A particle in a polyiamond of 20 triangles

·· ·· ▼A ▲B ▼C ▲D ··
·· ·· ▲E ▼F ▲G ▼H ▲I
·· ▲J ▼K ▲L ▼M ▲N ··
▲O ▼P ▲Q ▼R ▲S ▼T ··

These equilateral triangles of side 1 are joined along their common edges. Bound the lowest eigenvalue λ₁ of the continuum −∇² with hard walls. Which corners limit the accuracy?

Bounds are rounded outwards (lower ones down, upper ones up), and the tabulated levels μ are rounded down. Gaps come from the printed bounds.

The area is 5√3, so Faber–Krahn gives λ₁ ≥ 2.097. Along the three lattice directions, chord lengths ℓ are at most (4, 4, 3) in F, G and M; (4, 3, 3) in E, K, L and R; (4, 4, 2) in B. Each chord costs at least π²/ℓ², |∇ψ|² is 2/3 of the three squared derivatives' sum, and no triangle, listed or not, has a smaller Σ1/ℓ² than the first, so λ₁ ≥ (2π²/3)(1/16 + 1/16 + 1/9) ≥ 1.553.

Crouzeix–Raviart functions are linear on each triangle and match only at edge midpoints. Their lowest level μ obeys μu = 16u − 4s, where s sums u over the other edges of an edge's two triangles. By Collatz–Wielandt, the largest s/u for any positive u on the 23 inner edges bounds μ from below:

edge | u | s | s/u ≤
AB | 26 | 31 + 57 = 88 | 3.385
BC | 31 | 26 + 57 + 21 = 104 | 3.355
BF | 57 | 26 + 31 + 56 + 80 = 193 | 3.386
CD | 21 | 31 + 37 = 68 | 3.239
DH | 37 | 21 + 70 + 32 = 123 | 3.325
EF | 56 | 57 + 52 + 80 = 189 | 3.375
EK | 52 | 56 + 45 + 75 = 176 | 3.385
FG | 80 | 57 + 56 + 70 + 87 = 270 | 3.375
GH | 70 | 37 + 80 + 87 + 32 = 236 | 3.372
GM | 87 | 80 + 70 + 86 + 58 = 294 | 3.380
HI | 32 | 37 + 70 = 107 | 3.344
JK | 45 | 52 + 25 + 75 = 152 | 3.378
JP | 25 | 45 + 15 + 24 = 84 | 3.360
KL | 75 | 52 + 45 + 86 + 71 = 254 | 3.387
LM | 86 | 87 + 75 + 71 + 58 = 291 | 3.384
LR | 71 | 75 + 86 + 40 + 39 = 240 | 3.381
MN | 58 | 87 + 86 + 23 = 196 | 3.380
NT | 23 | 58 + 19 = 77 | 3.348
OP | 15 | 25 + 24 = 49 | 3.267
PQ | 24 | 25 + 15 + 40 = 80 | 3.334
QR | 40 | 71 + 24 + 39 = 134 | 3.350
RS | 39 | 71 + 40 + 19 = 130 | 3.334
ST | 19 | 23 + 39 = 62 | 3.264

So μ ≥ 16 − 4×254/75 = 184/75, from KL. Liu's bound 1/λ₁ ≤ 1/μ + (0.1893h)² allows for what such functions miss on triangles of side h. With h = 1 it gives λ₁ ≥ 2.255. From above, take a continuous piecewise linear ψ with these values on the lattice with h = 1/2, where dots lie on the wall:

         ·   ·   ·   ·   ·
           ·   3   5   4   ·
             ·   9  10   6   ·
           ·  11  15  10   3   ·
         ·  12  19  15   ·   ·   ·
       ·  11  19  20  12   ·
     ·   7  15  18  15   7   ·
   ·   3   7  10  10   6   ·
 ·   ·   ·   ·   ·   ·   ·

With Σψ² = 3644 and Σψψ′ = 8963 over neighbouring pairs, λ₁ ≤ 32(10932 − 8963)/(10932 + 8963) ≤ 3.168. On finer meshes, the same two methods give:

h | edges | μ | lower | upper | gap/upper | time
1/2 | 106 | 2.759 | 2.692 | 3.161 | 15% | 7 ms
1/4 | 452 | 2.8526 | 2.834 | 2.992 | 5.3% | 10 ms
1/8 | 1864 | 2.887 | 2.882 | 2.939 | 1.9% | 30 ms
1/16 | 7568 | 2.90119 | 2.900 | 2.922 | 0.75% | 0.3 s (also bounding λ₂ to λ₅)

The finest mesh also proves λ₂ ≥ ρ = 5.12. For a normalized trial state u of energy Λ < ρ and a field σ with div σ = −Λu, let η² = ∫|σ − ∇u|². Lehmann–Goerisch gives 1/λ₁ ≤ 1/Λ + ρη²/(Λ²(ρ − Λ)).

degree | triangles | η² | lower | upper Λ | gap/upper | time
2 | 80 | 0.0354 | 2.855 | 2.936 | 2.8% | 10 ms
4 | 80 | 0.0089 | 2.895 | 2.916 | 0.72% | 10 ms
2 | 128, graded | 0.0058 | 2.902 | 2.916 | 0.48% | 10 ms
4 | 176, graded | 4.26×10⁻⁵ | 2.910358 | 2.910457 | 0.0034% | 20 ms

At a corner of angle θ, ψ grows as r to the power 180°/θ. With degree 4 and no grading, the small triangles that touch singular corners hold these shares of η²:

corner shared by | angle | exponent | share
GHIMN | 300° | 3/5 | 92.0%
ABEF | 240° | 3/4 | 7.4%
the other three together | – | – | 0.2%

The rest of the mesh holds 0.4%.